Order of two Bloch levels at Γ in a hexagonal lattice with plane group p6mm

A particle in the infinite continuum has H = −∇² + V, with

V = 0.5 C₁
C₁ = cos(3x − 2y) + cos(3x − y) + cos(2x − 3y) + cos(2x + y) + cos(x − 3y) + cos(x + 2y)

The coordinates are the phases bᵢ·r of the cell's reciprocal basis, so ∇² = ∂x² + ∂x∂y + ∂y², with energies in units of ħ²b₁²/2m. Reciprocal vectors G = (h, j) have integer entries, and |G|² = h² + hj + j².

At Bloch vector k = (0, 0), sector A is odd under (x, y) → (−x, −x + y) and (x, x − y). Sector B is even under (x − y, −y), and odd under (−x + y, y). Bound their lowest levels, E_A and E_B, and Δ = E_B − E_A.

Bounds are rounded outwards (lower ones down, upper ones up). Percentages and bounds on Δ come from the printed numbers.

Term by term V ≥ −(0.5×6) = −3, and subdividing the cell proves V ≥ v = −1.51.

Sector A has symmetrized waves of kinetic energy 1, 3, 4, …, of which 14 are needed.

function | kinetic energy t | mean square
f₁ = cos y − cos(x − y) | 1 | 1
f₂ = cos(2x − y) − cos(x + y) | 3 | 1
f₃ = cos 2y − cos(2x − 2y) | 4 | 1
f₄ = cos(3x − y) − cos(2x + y) | 7 | 1
f₅ = cos(3x − 2y) − cos(x + 2y) | 7 | 1
f₆ = cos(2x − 3y) − cos(x − 3y) | 7 | 1
f₇ = cos 3y − cos(3x − 3y) | 9 | 1
f₈ = cos(4x − 2y) − cos(2x + 2y) | 12 | 1
f₉ = cos(4x − y) − cos(3x + y) | 13 | 1
f₁₀ = cos(4x − 3y) − cos(x + 3y) | 13 | 1
f₁₁ = cos(3x − 4y) − cos(x − 4y) | 13 | 1
f₁₂ = cos 4y − cos(4x − 4y) | 16 | 1
f₁₃ = cos(5x − 2y) − cos(3x + 2y) | 19 | 1
f₁₄ = cos(5x − 3y) − cos(2x + 3y) | 19 | 1

C₁f₁ = −(1/2) f₂ − (1/2) f₃ + (1/2) f₄ + (1/2) f₅ − (1/2) f₇ − (1/2) f₈ − (1/2) f₁₀ − (1/2) f₁₁
Vf₁ = −0.25 f₂ − 0.25 f₃ + 0.25 f₄ + 0.25 f₅ − 0.25 f₇ − 0.25 f₈ − 0.25 f₁₀ − 0.25 f₁₁
C₁f₂ = −(1/2) f₁ + f₃ − (1/2) f₅ − (1/2) f₆ − (1/2) f₉ + (1/2) f₁₁ − (1/2) f₁₂ + (1/2) f₁₃ + (1/2) f₁₄
Vf₂ = −0.25 f₁ + 0.5 f₃ − 0.25 f₅ − 0.25 f₆ − 0.25 f₉ + 0.25 f₁₁ − 0.25 f₁₂ + 0.25 f₁₃ + 0.25 f₁₄

So f₁ has energy θ = 1, and squared couplings (after normalization) w₂ = 0.25² = 0.0625, w₃ = 0.25² = 0.0625, w₄ = 0.25² = 0.0625, w₅ = 0.25² = 0.0625, w₇ = 0.25² = 0.0625, w₈ = 0.25² = 0.0625, w₁₀ = 0.25² = 0.0625 and w₁₁ = 0.25² = 0.0625. Orthogonal to f₁ and f₂, H ≥ t + v ≥ 4 − 1.51 = 2.49. So E = 0.893 is a lower bound if the Schur complement of H − E on f₁ and f₂ is nonnegative. Each other function lowers that by at most the product of its couplings over t + v − E, which leaves [[a, b], [b, c]], with
a = 0.107 − 0.0625/1.597 − 0.125/4.597 − 0.0625/6.597 − 0.0625/9.597 − 0.125/10.597 ≥ 0.0128
c = 2.107 − 0.25/1.597 − 0.125/4.597 − 0.125/10.597 − 0.0625/13.597 − 0.125/16.597 ≥ 1.8993
|b| = |−0.25 + 0.125/1.597 + 0.0625/4.597 + 0.0625/10.597| ≤ 0.1523
As a > 0 and ac ≥ b², E_A ≥ 0.893. From above, f₁ + u f₂ has energy (1 − 0.5 u + 3 u²)/(1 + u²), and u = 0.12 gives E_A ≤ 0.970.

Sector B starts at t = 1, 3, 3, …, of which 13 are needed.

function | t | mean square
g₁ = sin x + sin(x − y) | 1 | 1
g₂ = sin(2x − y) | 3 | 1/2
g₃ = sin(x − 2y) + sin(x + y) | 3 | 1
g₄ = sin 2x + sin(2x − 2y) | 4 | 1
g₅ = sin(2x − 3y) + sin(2x + y) | 7 | 1
g₆ = sin(x − 3y) + sin(x + 2y) | 7 | 1
g₇ = sin 3x + sin(3x − 3y) | 9 | 1
g₈ = sin(4x − 2y) | 12 | 1/2
g₉ = sin(2x − 4y) + sin(2x + 2y) | 12 | 1
g₁₀ = sin(4x − 3y) + sin(4x − y) | 13 | 1
g₁₁ = sin(3x − 4y) + sin(3x + y) | 13 | 1
g₁₂ = sin 4x + sin(4x − 4y) | 16 | 1
g₁₃ = sin(5x − 3y) + sin(5x − 2y) | 19 | 1

C₁g₁ = −g₂ − (1/2) g₃ − (1/2) g₄ + (1/2) g₅ − (1/2) g₆ + (1/2) g₇ + g₈ + (1/2) g₉ + (1/2) g₁₀ + (1/2) g₁₁
Vg₁ = −0.5 g₂ − 0.25 g₃ − 0.25 g₄ + 0.25 g₅ − 0.25 g₆ + 0.25 g₇ + 0.5 g₈ + 0.25 g₉ + 0.25 g₁₀ + 0.25 g₁₁
C₁g₂ = −(1/2) g₁ + (1/2) g₆ + (1/2) g₁₁ + (1/2) g₁₂ + (1/2) g₁₃
Vg₂ = −0.25 g₁ + 0.25 g₆ + 0.25 g₁₁ + 0.25 g₁₂ + 0.25 g₁₃

Here θ = 1, and w₂ = 0.5²/2 = 0.125, w₃ = 0.25² = 0.0625, w₄ = 0.25² = 0.0625, w₅ = 0.25² = 0.0625, w₆ = 0.25² = 0.0625, w₇ = 0.25² = 0.0625, w₈ = 0.5²/2 = 0.125, w₉ = 0.25² = 0.0625, w₁₀ = 0.25² = 0.0625 and w₁₁ = 0.25² = 0.0625. Keeping g₁ and g₂, with E = 0.758 below 3 − 1.51:
a = 0.242 − 0.0625/0.732 − 0.0625/1.732 − 0.125/4.732 − 0.0625/6.732 − 0.1875/9.732 − 0.125/10.732 ≥ 0.0539
c = 1.121 − 0.0625/4.732 − 0.0625/10.732 − 0.0625/13.732 − 0.0625/16.732 ≥ 1.0936
|b| = |−0.25 + 0.0625/4.732 − 0.0625/10.732| ≤ 0.2427
As a > 0 and ac ≥ b², E_B ≥ 0.758. From above, g₁ + u g₂ has energy (1 − 0.5 u + 1.5 u²)/(1 + 0.5 u²), and u = 0.24 gives E_B ≤ 0.940.

So far −0.212 ≤ Δ ≤ 0.047, which leaves the order open. Now let P project on a sector's n functions of least kinetic energy, listed above or not. Ritz's upper bound ignores the rest. Schur's lower bound keeps the couplings to them, but lowers V to −1.51 among them. Aronszajn's lowers W = V + 1.51 ≥ 0 to WP(PWP)⁻¹PW, and also bounds the second level, which Temple's inequality needs.

sector | n | Ritz (upper) | Schur | Aronszajn | Temple | (upper − best lower)/splitting | time
A | 1 | 1.00 | 0.81 | 0.83 | 0.16 | 225% | 3 ms
A | 3 | 0.958 | 0.905 | 0.907 | 0.760 | 68% | 3 ms
A | 7 | 0.930 | 0.913 | 0.913 | 0.840 | 23% | 3 ms
A | 18 | 0.915776 | 0.915732 | 0.915732 | 0.915152 | 0.058% | 4 ms
A | 41 | 0.91573502 | 0.91573500 | 0.91573500 | 0.91573460 | 2.6×10⁻⁵% | 6 ms
B | 1 | 1.00 | 0.67 | 0.71 | −0.54 | 384% | 3 ms
B | 3 | 0.911 | 0.812 | 0.819 | 0.569 | 122% | 3 ms
B | 7 | 0.879 | 0.832 | 0.834 | 0.669 | 60% | 3 ms
B | 17 | 0.84034 | 0.84017 | 0.84017 | 0.83846 | 0.23% | 4 ms
B | 39 | 0.84018183 | 0.84018173 | 0.84018173 | 0.84017968 | 0.00013% | 6 ms

Hence −0.07555329 ≤ Δ ≤ −0.07555317, and B is lower. Among all the levels at this k (uncertified), E_A is shared by bands 6 and 7 and E_B is shared by bands 3 and 4.

First-order perturbation theory gives Δ = 0, missing the splitting. Second order gives 1 − 0.0625/2 − 0.0625/3 − 0.125/6 − 0.0625/8 − 0.0625/11 − 0.125/12 ≈ 0.9032 for A, which is provably too low, by about 17% of |Δ|. For B it gives 1 − 0.1875/2 − 0.0625/3 − 0.125/6 − 0.0625/8 − 0.1875/11 − 0.125/12 ≈ 0.8293, which is provably too low, by about 14% of |Δ|.

Against E_A ≈ 0.91574, at n = 7 the Ritz value, 0.92933, is 0.01359 too high and the Schur bound, 0.91359, is 0.00215 too low. The omitted part of the state has mean kinetic energy 13 and mean potential 0.1 (uncertified), where the bound assumes −1.51. Giving every omitted function the least of their kinetic energies, 12, makes the Schur bound 0.91241, which multiplies its error by 1.5. Using the floor −3 instead makes the Schur bound 0.91090, which multiplies its error by 2.3.